Grand potential of free fermions on a three-dimensional net with coordination 4 and 6 at T = 1/4

The infinite net has sites A, B, C and D in each cell (r₁,r₂,r₃). The bonds are A–B, A–B(0,−1,0), A–C, A–C(0,0,−1), A–D(0,0,−1), A–D(0,−1,−1), B–B(1,0,0), B–C, B–D, C–D(0,−1,0), D–D(1,0,0) and their translates, where a bare letter means cell 0. Spinless fermions hop with the one-particle matrix h, whose elements are −1 on every bond, at zero chemical potential. With Boltzmann's constant 1, bound W = −T ln 2 − Ω, where Ω is the grand potential per site.

Bounds are rounded outwards (lower ones down, upper ones up), and the gaps between them come from the printed numbers.

Over h's eigenvalues ε, Ω = ⟨ε⟩/2 − T⟨ln 2cosh(ε/2T)⟩. So W is the mean of g(x) = (1/4) ln cosh(2√x) over the spectrum of x = h². As a sum of T ln(1 + x/ν²) over Matsubara frequencies ν, g has derivatives of alternating sign. The largest absolute row sum of h is 6, so x ≤ 36.

Summing the squares in a row of hᵏ gives the diagonal of h²ᵏ.
At A, h²: 6×1² = 6; h⁴: 6² + 4×2² + 18×1² = 70; h⁶: 2×13² + 2×12² + 2×10² + 5×4² + 8×3² + 20×2² + 30×1² = 1088; h⁸: 70² + 2×36² + 2×34² + 6×24² + 6×22² + 2×20² + 2×19² + 2×17² + 2×10² + 4×8² + 6×7² + 10×6² + 4×5² + 28×4² + 18×3² + 24×2² + 38×1² = 20218.
At B and D, h²: 6×1² = 6; h⁴: 6² + 5×2² + 18×1² = 74; h⁶: 15² + 13² + 3×12² + 10² + 3×4² + 8×3² + 28×2² + 24×1² = 1182.
At C, h²: 4×1² = 4; h⁴: 4² + 2×2² + 16×1² = 40; h⁶: 4×10² + 4² + 8×3² + 16×2² + 32×1² = 584; h⁸: 40² + 2×32² + 2×22² + 2×20² + 2×19² + 8×18² + 2×15² + 6×8² + 2×7² + 6×5² + 30×4² + 14×3² + 30×2² + 34×1² = 10572.

For k = 0, 1, …, the moments mₖ = ⟨xᵏ⟩ begin 1, 11/2, 129/2, 1009, 37409/2, 388683, 8761365, 209605517. The means of (36 − x)xᵏ begin 61/2, 267/2, 1313, 35239/2, 284679, 5231223.

A Gauss, Radau or Lobatto rule replaces the spectrum by a few weighted nodes with the same moments up to order K, fixing none, one or both ends of x's range as nodes. The others are the roots of a polynomial that is orthogonal under the weight which vanishes at those ends. The rule integrates a Hermite interpolant of g, whose remainder has one sign, so rules with a node at 0 give lower bounds and the others upper bounds.
K = 1: Lobatto gives (61/72) g(0) + (11/72) g(36), so W ≥ 0.431.
   Gauss gives g(11/2), so W ≤ 1.000.
K = 2: Radau gives (137/258) g(0) + (121/258) g(129/11), so W ≥ 0.721.
   Radau gives 0.96449 g(267/61) + (137/3858) g(36) ≈ 0.8418 + 0.1004, so W ≤ 0.943.
K = 3: Lobatto gives 0.4702 g(0) + 0.51878 g(2626/267) + 0.011048 g(36) ≈ 0 + 0.7236 + 0.0312, so W ≥ 0.754.
   Gauss, from the roots of 137x² − 2617x + 5557, gives 0.78458 g(2.4334) + 0.2154 g(16.67) ≈ 0.4764 + 0.4024, so W ≤ 0.879.
K = 4: Radau, from the roots of 5557x² − 151177x + 753437, gives 0.3721 g(0) + 0.53012 g(6.571) + 0.097735 g(20.63) ≈ 0 + 0.5876 + 0.2050, so W ≥ 0.792.
   Radau, from the roots of 88897x² − 1448437x + 2512937, gives 0.7219 g(1.974) + 0.2738 g(14.32) + 0.004276 g(36) ≈ 0.383 + 0.471 + 0.012, so W ≤ 0.866.
K = 5: Lobatto, from the roots of 86653x² − 2051068x + 8736103, gives 0.3383 g(0) + 0.5195 g(5.570) + 0.1403 g(18.10) + 0.001876 g(36) ≈ 0 + 0.523 + 0.274 + 0.005, so W ≥ 0.802.
   Gauss, from the roots of 112156x³ − 3962763x² + 32619723x − 36975667, gives 0.6097 g(1.345) + 0.34283 g(10.386) + 0.04742 g(23.60) ≈ 0.2494 + 0.4930 + 0.1070, so W ≤ 0.850.

Gaps are relative to the last row's midpoint, W ≈ 0.829, and some odd K are skipped.
K | W ≥ | W ≤ | gap/W
6 | 0.813 | 0.845 | 3.9%
7 | 0.817 | 0.838 | 2.5%
8 | 0.821 | 0.836 | 1.8%
10 | 0.8255 | 0.8321 | 0.80%
12 | 0.8272 | 0.8305 | 0.40%
14 | 0.8280 | 0.8297 | 0.21%
These rules and 14 exact moments took 0.6 s. The high-temperature series begins 11/4 − 43/2 + 16144/45 − 2543812/315 ≈ −7736, with growing terms. Over a range of T, K = 8 gives:
T | W ≥ | W ≤
1 | 0.507753 | 0.507777
1/2 | 0.6966 | 0.6985
1/4 | 0.821 | 0.836
1/8 | 0.888 | 0.919
1/16 | 0.921 | 0.962

Now reverse the hopping's sign on the bonds A–B and A–C and their translates.
At A, h²: 6×1² = 6; h⁴: 6² + 2² + 18×1² = 58; h⁶: 11² + 3×10² + 9² + 8² + 3×4² + 2×3² + 9×2² + 36×1² = 704.
At B, h²: 6×1² = 6; h⁴: 6² + 3×2² + 18×1² = 66; h⁶: 13² + 2×12² + 2×10² + 9² + 4×3² + 20×2² + 28×1² = 882.
At C, h²: 4×1² = 4; h⁴: 4² + 2² + 16×1² = 36; h⁶: 2×10² + 2×8² + 4² + 2×3² + 8×2² + 38×1² = 432.
At D, h²: 6×1² = 6; h⁴: 6² + 3×2² + 18×1² = 66; h⁶: 13² + 2×12² + 11² + 10² + 8² + 4×3² + 21×2² + 28×1² = 890.
The moments become 1, 11/2, 113/2, 727, 21137/2, 165863, …, first differing at m₂. With the same K for both models, it takes K = 6 to prove that this lowers Ω, by W ≥ 0.8451 against the old bound to more digits, W ≤ 0.8445.